Classical Heisenberg spins on the diamond lattice, with J₁, J₂, J₄ and J₆

The infinite diamond lattice has sites (0,0,0), (1,1,1), repeated with periods (2,2,0), (2,0,2) and (0,2,2), with metric R² = x² + y² + z². Each site has a classical unit vector S in three dimensions, and H = Σ J Sᵢ·Sⱼ, counting each pair once, with couplings labelled by symmetry class.

class | R² | example | pairs per site
1 | 3 | (0,0,0) to (1,1,1) | 2
2 | 8 | (0,0,0) to (2,2,0) | 6
4 | 16 | (0,0,0) to (4,0,0) | 3
6 | 24 | (0,0,0) to (4,2,2) | 12

Bound the ground-state energy per site, E₀, for (J₁, J₂, J₄, J₆) = (−3, 1, −1, 1), (3, 1, −1, 1), (−8, 5, 3, 1) and (5, −2, 1, −1).

Decimal bounds are rounded outwards (lower ones down, upper ones up). The field that saturates the spins is rounded up, and gaps come from the printed bounds.

The Luttinger–Tisza method relaxes |S| = 1 on every site to ⟨|S|²⟩ = 1 on average. The energy is then a quadratic form in Fourier modes, so E₀ ≥ min λ(k), where λ is the lowest eigenvalue of Λ = ½ Σ J e^(ik·r), summed over the separations r from one sublattice to another. Here k·r = ux + vy + wz, and the sublattices are those of (0,0,0) and (1,1,1). The nonzero upper entries are
Λ₁₁ = Λ₂₂ = 2J₂(cos 2u cos 2v + cos 2u cos 2w + cos 2v cos 2w) + J₄(cos 4u + cos 4v + cos 4w) + 4J₆(cos 4u cos 2v cos 2w + cos 2u cos 4v cos 2w + cos 2u cos 2v cos 4w)
Λ₁₂ = 2J₁(cos u cos v cos w − i sin u sin v sin w)

Symmetric points of the zone, with some exact eigenvalues, are:
k₁ = (0°, 0°, 0°): 6J₂ + 3J₄ + 12J₆ − 2J₁, 2J₁ + 6J₂ + 3J₄ + 12J₆
k₂ = (90°, 0°, 0°): 3J₄ − 2J₂ − 4J₆ (×2)
k₃ = (90°, 45°, 0°): J₄ + 4J₆ − 2J₂ (×2)
k₄ = (45°, 45°, 45°): −J₁ − 3J₄, J₁ − 3J₄

For (−3, 1, −1, 1), in terms of each class's mean C = ⟨Sᵢ·Sⱼ⟩, the energy per site is E = −6C₁ + 6C₂ − 3C₄ + 12C₆ ≥ −27. A squared sum of the spins a, b, c, … of a cluster is never negative, and averaging it over the cluster's symmetry images constrains these means. Brackets give the classes of its pairs. Elaborate squares can do better than simple ones, but are listed only where they match the best bound from λ.
On the centred tetrahedron a (0,0,0), b (2,2,0), c (1,1,1), d (2,0,2), e (0,2,2) [ac, bc, cd, ce in class 1; ab, ad, ae, bd, be, de in 2], L₁ = ⟨|a + b − c + d + e|²⟩ = 5 − 8C₁ + 12C₂ ≥ 0.
On the rectangle a (0,0,0), b (4,0,0), c (0,2,2), d (4,2,2) [ac, bd in 2; ab, cd in 4; ad, bc in 6], ⟨|a − b − c + d|²⟩ = 4 − 4C₂ − 4C₄ + 4C₆, so L₂ = 1 − C₂ − C₄ + C₆ ≥ 0.
On (0,2,−2), (−2,−2,0), (2,0,2) [all pairs in class 6], ⟨|a + b + c|²⟩ = 3 + 6C₆, so L₃ = 1 + 2C₆ ≥ 0. So E + 45/4 = (3/4)L₁ + 3L₂ + (9/2)L₃ ≥ 0.
In floating point, λ = 9, −9, 1, 0 at the symmetric points. The least found is −10.7858, at k = (66.6°, 0°, 0°). A grid of N steps along each reciprocal period misses at most B(2π/N)²/8, where B sums bounds on Λ's second derivatives in those phases. With B = 603/8, the grids N = 8, 64, 8192 (refined only where needed, in interval arithmetic) have the least λ = −10.7814, −10.7814, −10.7858, and so prove E₀ ≥ −16.6, −10.873, −10.7859, in 0.5 s.
Coplanar spins at azimuth k·r + φ on the site at r (one φ for each sublattice), with k = (66.6°, 0°, 0°), φ = (0°, 0°), all at polar angle 90° (as whenever none is given), have C = (0.397148, −0.123031, 0.645736, −0.477295) and E ≤ −10.7858. So −10.7859 ≤ E₀ ≤ −10.7858. Relative to the size of the upper bound, the gaps were 150% (bonds), 4.3% (squares) and 0.00093% (Luttinger–Tisza, all from the grid and rounding). The lower bound used only ⟨|S|²⟩ = 1, so it holds for every mode. The uniform mode has eigenvalue 9, so at magnetization M, E ≥ −10.7859 + 19.7859M², and a field h ≥ 39.58, which adds −hM, saturates the spins.

For (3, 1, −1, 1), E = 6C₁ + 6C₂ − 3C₄ + 12C₆ ≥ −27.
On the sites of L₁, L₄ = ⟨|a + b + c + d + e|²⟩ = 5 + 8C₁ + 12C₂ ≥ 0. So E + 45/4 = 3L₂ + (9/2)L₃ + (3/4)L₄ ≥ 0.
Here λ = 9, −9, 1, 0 at the symmetric points. The least found is −10.7858, at k = (66.6°, 0°, 0°). With B = 603/8, the grids N = 8, 64, 8192 have the least λ = −10.7814, −10.7814, −10.7858, and so prove E₀ ≥ −16.6, −10.873, −10.7859, in 0.5 s.
Coplanar spins with k = (66.6°, 0°, 0°), φ = (0°, 180°) have C = (−0.397148, −0.123031, 0.645736, −0.477295) and E ≤ −10.7858. So −10.7859 ≤ E₀ ≤ −10.7858. The gaps were 150% (bonds), 4.3% (squares) and 0.00093% (Luttinger–Tisza, all from the grid and rounding).

For (−8, 5, 3, 1), E = −16C₁ + 30C₂ + 9C₄ + 12C₆ ≥ −67.
On the sites of L₁, ⟨|a + b − 2c + d + e|²⟩ = 8 − 16C₁ + 12C₂, so L₅ = 2 − 4C₁ + 3C₂ ≥ 0.
On the regular octahedron a (2,0,−2), b (2,−2,0), c (0,0,0), d (4,0,0), e (2,2,0), f (2,0,2) [ab, ac, ad, ae, bc, bd, bf, ce, cf, de, df, ef in 2; af, be, cd in 4], ⟨|a + b + c + d + e + f|²⟩ = 6 + 24C₂ + 6C₄, so L₆ = 1 + 4C₂ + C₄ ≥ 0.
On a (0,0,0), b (4,0,0), c (2,2,0), d (0,−2,2), e (4,−2,2), f (2,2,4) [ac, ad, bc, be in 2; ab, cf, de in 4; ae, af, bd, bf, cd, ce, df, ef in 6], ⟨|a + b + c + d + e + f|²⟩ = 6 + 8C₂ + 6C₄ + 16C₆, so L₇ = 3 + 4C₂ + 3C₄ + 8C₆ ≥ 0. So E + 17 = 4L₅ + 3L₆ + (3/2)L₇ + (3/2)(1 + C₄) ≥ 0.
Here λ = 35, −5, −3, −17 at the symmetric points. The least found is −17, at k₄.
Collinear spins with k = (45°, 45°, 45°), φ = (0°, 45°) have C = (1/2, 0, −1, 0) and E = −17. So E₀ = −17. The gaps were 294% (bonds) and 0 (squares).

For (5, −2, 1, −1), E = 10C₁ − 12C₂ + 3C₄ − 12C₆ ≥ −37.
On (0,0,0), (4,0,0), (2,4,2) [ab in 4; ac, bc in 6], ⟨|a + b − 2c|²⟩ = 6 + 2C₄ − 8C₆, so L₈ = 3 + C₄ − 4C₆ ≥ 0. So E + 31 = 3L₈ + 10(1 + C₁) + 12(1 − C₂) ≥ 0.
Here λ = −31, 11, 1, −8 at the symmetric points. The least found is −31, at k₁.
Collinear spins with k = (0°, 0°, 0°), φ = (0°, 180°) have C = (−1, 1, 1, 1) and E = −31. So E₀ = −31. The gaps were 19% (bonds) and 0 (squares).